Four bosons on Haldane's sphere at 2l = 6 with Coulomb repulsion

N = 4 bosons share the 7 orbitals of one Landau level on a sphere, a finite shell with l = 3. That is the value 2l = 2 N − 2 of Laughlin's ν = 1/2 state. With n_m the number of pairs of angular momentum 2l − m (m even), and Haldane's pseudopotentials V_m as coefficients,
H = 1.0196 n₀ + 0.4149 n₂ + 0.3336 n₄ + 0.3109 n₆.
These are the rounded values for 1/r (in units of e²/εℓ) in the n = 0 Landau level, with r the chord in magnetic lengths ℓ and radius √3. There is no neutralizing background. Bound the ground-state energy E.

Bounds are rounded outwards (lower ones down, upper ones up), and the certificate's constant down. Gaps come from the printed numbers.

The 4 numbers n_m ≥ 0 sum to 6. Spread evenly over the pair states they give 4.0645, the mean energy of all 210 states. The occupations 1002001 of the L_z orbitals give E ≤ 3.0839. An unrestricted condensate (30 ms) gives E ≤ 3.5312. The best vector in 18 occupation states (5 ms) gives E ≤ 2.3554. Gaps to the best upper bound are given as shares of the 1.7091 gained below that mean.

Minimizing ⟨H⟩ over mean n_m, under conditions that every state obeys, bounds E from below. The rank-k density multipole has the square G_k = 4 + 2 Σ R_k(m) n_m ≥ 0, where the 6j symbol in R_k(m) = 7(−1)^m{3 3 6−m; 3 3 k} makes it a polynomial in x = (6 − m)(7 − m)/24 − 1: R₁ = x, R₂ = (24 x² + x − 8)/15.
With G₁ alone, the minimum 2.3500 has n₂ = 30/7 and n₄ = 12/7, where R₁ ≈ −0.167, −0.750 and G₁ = 0. Dually, with rounded multipliers, every V_m ≥ 0.4381 + 0.1394 R₁, and Σ R_k n_m ≥ −2, so E ≥ 6·0.4381 − 2·0.1394 ≥ 2.3498.
Each row gives the bound, and the multipole that its minimum violates most, both from unrounded n_m.
conditions | E ≥ | gap | worst multipole | time
G_k, k ≤ 1 | 2.3500 | 0.32% | all ≥ 0 | <1 ms
Onsager's choice, subtracting the potential's own multipole expansion, gives 1.8623 (gap 29%).

A rounded certificate for the full linear program subtracts
0.07 G₁
from H, leaving the constant −0.28000 and pair energies ≥ 0.43823. So E ≥ 6·0.43823 − 0.28000 ≥ 2.3493. The unrounded certificate, which isn't printed, proves the stronger 2.3500.

In all, 2.3500 ≤ E ≤ 2.3554, with the lower bound from the unrounded certificate.

The mean n_m at each optimum, and the structure factor from all the unrounded n_m (uncertified):
m | x | spread evenly | linear program | best trial
0 | 0.75 | 2.79 | 0 | 0.0003
2 | −0.17 | 1.93 | 4.29 | 4.47
4 | −0.75 | 1.07 | 1.71 | 1.10
6 | −1.00 | 0.21 | 0 | 0.43
G_k/4 for k = 1, …, 6, linear program: 0, 0.20, 1.50, 1.62, 1.91, 1.45.
Best trial: 0.00, 0.27, 1.25, 2.03, 1.59, 1.55.

Adding ⟨H⟩ ≤ 2.3554 and extremizing each quantity proves that every ground state has ⟨n₀⟩ ≤ 0.02, 4.25 ≤ ⟨n₂⟩ ≤ 4.48, 6.43 ≤ ⟨G₄⟩ ≤ 8.19 and G₁ ≤ 0.0771. As L(L + 1) = 12 G₁, its angular momentum is L = 0, out of a possible 12.